Bottom of the lowest band, from local energies, in a hexagonal lattice with plane group p6

A particle in the infinite continuum has H = −∇² + V, where

V = −0.6 C₁ + 0.3 C₂
C₁ = cos 2x + cos 2y + cos(2x − 2y)
C₂ = cos(3x − 2y) + cos(2x + y) + cos(x − 3y)

The coordinates are the phases bᵢ·r of the cell's reciprocal basis, so ∇² = ∂x² + ∂x∂y + ∂y², with energies in units of ħ²b₁²/2m. Reciprocal vectors G = (h, j) have integer entries, and |G|² = h² + hj + j². Bound the least energy E₀, which is measured from V's mean.

Bounds are rounded outwards (lower ones down, upper ones up). Percentages come from the printed numbers.

Term by term V ≥ −(0.6×3 + 0.3×3) = −2.7, and subdividing the cell proves V ≥ v = −2.11. To improve on E₀ ≥ −2.11, write H = (∇ + ∇S)†·(∇ + ∇S) + ε, with S real and periodic. Here ε = V + ∇²S − |∇S|² is the local energy of exp(−S). The first term is nonnegative and annihilates exp(−S), so min ε ≤ E₀ ≤ max ε (Barta).

Build S from C₁ and C₂. Each symmetrized wave C below has −∇²C = tC, so its coefficient in ∇Cᵢ·∇Cⱼ is that in CᵢCⱼ times (tᵢ + tⱼ − t)/2.

wave | t | size at most
C₁ | 4 | 3
C₂ | 7 | 3
C₃ = cos x + cos y + cos(x − y) | 1 | 3
C₄ = cos(2x − y) + cos(x − 2y) + cos(x + y) | 3 | 3
C₅ = cos 3x + cos 3y + cos(3x − 3y) | 9 | 3
C₆ = cos(4x − 2y) + cos(2x − 4y) + cos(2x + 2y) | 12 | 3
C₇ = cos(4x − y) + cos(3x − 4y) + cos(x + 3y) | 13 | 3
C₈ = cos 4x + cos 4y + cos(4x − 4y) | 16 | 3
C₉ = cos(5x − 2y) + cos(3x − 5y) + cos(2x + 3y) | 19 | 3
C₁₀ = cos(5x − y) + cos(4x − 5y) + cos(x + 4y) | 21 | 3
C₁₁ = cos(5x − 4y) + cos(4x + y) + cos(x − 5y) | 21 | 3
C₁₂ = cos(6x − 4y) + cos(4x + 2y) + cos(2x − 6y) | 28 | 3

C₁² = 3/2 + C₁ + C₆ + (1/2) C₈, so |∇C₁|² = 6 + 2 C₁ − 2 C₆ − 2 C₈
C₁C₂ = (1/2) C₃ + (1/2) C₄ + (1/2) C₅ + (1/2) C₇ + (1/2) C₉ + (1/2) C₁₁, so ∇C₁·∇C₂ = (5/2) C₃ + 2 C₄ + (1/2) C₅ − (1/2) C₇ − 2 C₉ − (5/2) C₁₁
C₂² = 3/2 + C₂ + C₁₀ + (1/2) C₁₂, so |∇C₂|² = 21/2 + (7/2) C₂ − (7/2) C₁₀ − (7/2) C₁₂

For S = s₁C₁ + s₂C₂, ε has mean −6 s₁² − 10.5 s₂², and its terms include C₁ times −0.6 − 4 s₁ − 2 s₁² and C₂ times 0.3 − 7 s₂ − 3.5 s₂².

The coefficients −0.15 and 3/70 would make ∇²S cancel V. Tuned for a term-by-term estimate, S = −0.16 C₁ + 0.042 C₂ gives
ε = −0.172122 − 0.0112 C₁ − 0.000174 C₂ + 0.0336 C₃ + 0.02688 C₄ + 0.00672 C₅ + 0.0512 C₆ − 0.00672 C₇ + 0.0512 C₈ − 0.02688 C₉ + 0.006174 C₁₀ − 0.0336 C₁₁ + 0.006174 C₁₂.
The waves add up to at most 0.7816 in size, so E₀ ≥ −0.954.

Tuned for the true minimum, S = −0.15 C₁ + 0.036 C₂ gives
ε = −0.148608 − 0.045 C₁ + 0.043464 C₂ + 0.027 C₃ + 0.0216 C₄ + 0.0054 C₅ + 0.045 C₆ − 0.0054 C₇ + 0.045 C₈ − 0.0216 C₉ + 0.004536 C₁₀ − 0.027 C₁₁ + 0.004536 C₁₂.
Subdivision proves −0.387 ≤ ε ≤ 0.15 everywhere.

Since min ε is concave in S, it can be maximized numerically, and then proved by subdivision. The listed waves join S in order of their terms' sizes in the last ε above. The shortfall is measured from the upper end of −0.175944 ≤ E₀ ≤ −0.175943, which Ritz's method and a Schur complement give in 453 fully symmetric functions (the ground state is positive, so it has that symmetry).

waves in S | rounded coefficients of C₁, C₂ | E₀ ≥ | relative shortfall | time
C₁ and C₂ | −0.15, 0.036 | −0.384 | 118% | 23 ms
+ C₆, C₈ | −0.16, 0.036 | −0.304 | 73% | 60 ms
+ C₃, C₄, C₁₁ | −0.15, 0.037 | −0.241 | 37% | 82 ms
+ C₅, C₇, C₉, C₁₀, C₁₂ | −0.16, 0.040 | −0.206 | 17% | 0.2 s
+ 12 more from the previous row's ε | −0.16, 0.040 | −0.1787 | 1.6% | 0.5 s
+ 24 more from the previous row's ε | −0.16, 0.040 | −0.17619 | 0.14% | 2.6 s

The dual of the first row minimizes the energy over densities subject only to the uncertainty relation ⟨−∇²⟩ ≥ 4 ⟨C₁⟩²/⟨6 + 2 C₁ − 2 C₆ − 2 C₈⟩ and those for other mixtures of C₁ and C₂. These means are uncertified:

mean of | relaxed density | ground state
C₁ | 1.00 | 0.56
C₂ | −0.42 | −0.14
−∇² | 0.34 | 0.20

Second-order perturbation theory gives −0.6²×(3/2)/4 − 0.3²×(3/2)/7 ≈ −0.1543, which is provably too high, by about 12% of |E₀|.